10 + 5 unequal charges on the sphere S² with the Coulomb repulsion 1/r

15 classical particles lie on the unit sphere in ℝ³: 10 of kind A with charge q = 1 and 5 of kind B with charge q = 2. A pair at chord distance r has the energy qq′ times 1/r. Enclose the lowest total energy E₀.

Bounds are rounded outwards (lower ones down, upper ones up). Unless stated otherwise, gaps come from the printed bounds, and shares of the gap are rounded so that they add up.

With t = x·y = 1 − r²/2, two unit charges have f(t) = 1/(2 − 2t)^(1/2). The zonal polynomials of S² are P₁ = t, P₂ = (3t² − 1)/2, P₃ = (5t³ − 3t)/2, P₄ = (35t⁴ − 30t² + 3)/8, … By the addition theorem, Σ_ij z_i z_j P_k(t_ij) ≥ 0 for any weights z.

First take z = q. Then any h = Σ c_k P_k ≤ f with c₁, c₂, … ≥ 0 gives E₀ ≥ [400c₀ − 30h(1)]/2, as Σq = 20 and Σq² = 30. That is the Delsarte–Yudin problem for M = 40/3 ≈ 13.333 equal particles. If their low multipoles vanished, a particle's partners would have Σ t^j = M⟨t^j⟩ − 1, with the uniform average ⟨t^j⟩, that is −1, 3.4444, −1, 1.6667, −1, 0.9048, … The best h of degree m touches f at the nodes t of their Gauss or Radau rule, with weights w, and proves 15 Σ w f. The table uses the unrounded t and w.
m | t (w) | f(t) | lower bound
1 | −3/37 (12.33) | 0.6801 | 125.8
2 | −1 (3.01), 0.216 (9.32) | 0.5000, 0.7984 | 134.23
3 | −0.630 (5.86), 0.416 (6.47) | 0.5538, 0.9251 | 138.51
4 | −1 (1.2), −0.412 (5.79), 0.485 (5.34) | 0.5000, 0.5950, 0.9854 | 139.634
5 | −0.881 (2.16), −0.313 (5.16), 0.502 (5.02) | 0.5156, 0.6170, 1.002 | 139.819

A single h touches f at the same t for all pairs, whatever their charges. Instead give pairs of the kinds a and b their own h_ab = c_ab + Σ G_k[a, b] P_k ≤ f. If the matrices G_k are positive semidefinite, each multipole term T_k = ½ Σ_ij q_i q_j G_k[a_i, a_j] P_k(t_ij) is nonnegative, and E is a constant plus Σ_pairs qq′(f − h_ab) + Σ T_k. A certificate of degree 4, checked in interval arithmetic, is
h_AA = 0.84869 + 0.5859 P₁ + 0.3588 P₂ + 0.1904 P₃ + 0.0688 P₄
h_AB = 0.83689 + 0.5405 P₁ + 0.3002 P₂ + 0.1346 P₃ + 0.038 P₄
h_BB = 0.82219 + 0.4987 P₁ + 0.2512 P₂ + 0.0957 P₃ + 0.021 P₄
The G_k pass an exact positivity test, with determinants 4.8×10⁻⁵, 1.1×10⁻⁵, 0.00010, 8.0×10⁻⁷. The constant is qq′c_ab for each pair, less ½q² Σ_k G_k[a, a] for each particle:
E₀ ≥ 45 × 0.84869 + 100 × 0.83689 + 40 × 0.82219 − 5 × 1.2039 − 10 × 0.8666 = 140.08215.

Semidefinite programs give the best certificates. The middle columns are the dual optimum's nearest shell with at least 0.05 partners, as t (partners), and are uncertified.
degree | A around A | A around B | B around B | lower bound | seconds
1 | −0.027 (9) | −0.082 (10) | −0.139 (4) | 125.8 | 0.06
2 | 0.292 (7.29) | 0.213 (6.98) | 0.127 (3.39) | 134.37 | 0.08
4 | 0.607 (3.71) | 0.476 (4.29) | 0.324 (2.1) | 140.091 | 0.1
5 | 0.657 (2.73) | 0.495 (4.57) | 0.308 (1.77) | 140.466 | 0.1
6 | 0.648 (2.53) | 0.508 (4.76) | 0.326 (1.33) | 140.5098 | 0.2
10 | 0.644 (2.31) | 0.513 (5.05) | 0.353 (0.88) | 140.5356 | 0.3
18 | 0.643 (2.31) | 0.514 (5.04) | 0.352 (0.87) | 140.5362 | 0.6

The best of 800 numerical descents (point group C2v) has its nearest pairs in these ranges (up to four in a row).
pairs | t (partners) | energy of all such pairs
A around A | 0.67 to 0.62 (2.8), 0.54 (0.4), −0.05 to −0.07 (2.4), −0.16 (0.4) | 36.59691
A around B | 0.56 to 0.49 (3.6), −0.01 (0.4), −0.11 (0.8), −0.21 to −0.22 (1.6) | 75.25922
B around B | 0.43 (0.4), 0.34 (1.6), −0.4 (0.8), −0.68 (0.4) | 28.74778
So 140.5362 ≤ E₀ ≤ 140.6040. Relative to the correlation energy (the 44.40 saved over random positions), the gap is 1.8% with a single h of degree 5, and with matrices 33% at degree 1, 14% at 2, 1.2% at 4, 0.31% at 5, 0.21% at 6, 0.15% at 10 and 0.15% at 18.

From unrounded values, the last gap comes from f − h on AA pairs (24%), f − h on AB pairs (18%), f − h on BB pairs (14%), T₆ (9%) and other terms, each no larger (35% in all). In the degree-18 certificate, the top eigenvectors of G₁, G₂, …, times the charges, weight a B 1.8, 1.6, 1.31, 0.96, 0.44, −0.48 times as much as an A, against the charge ratio 2.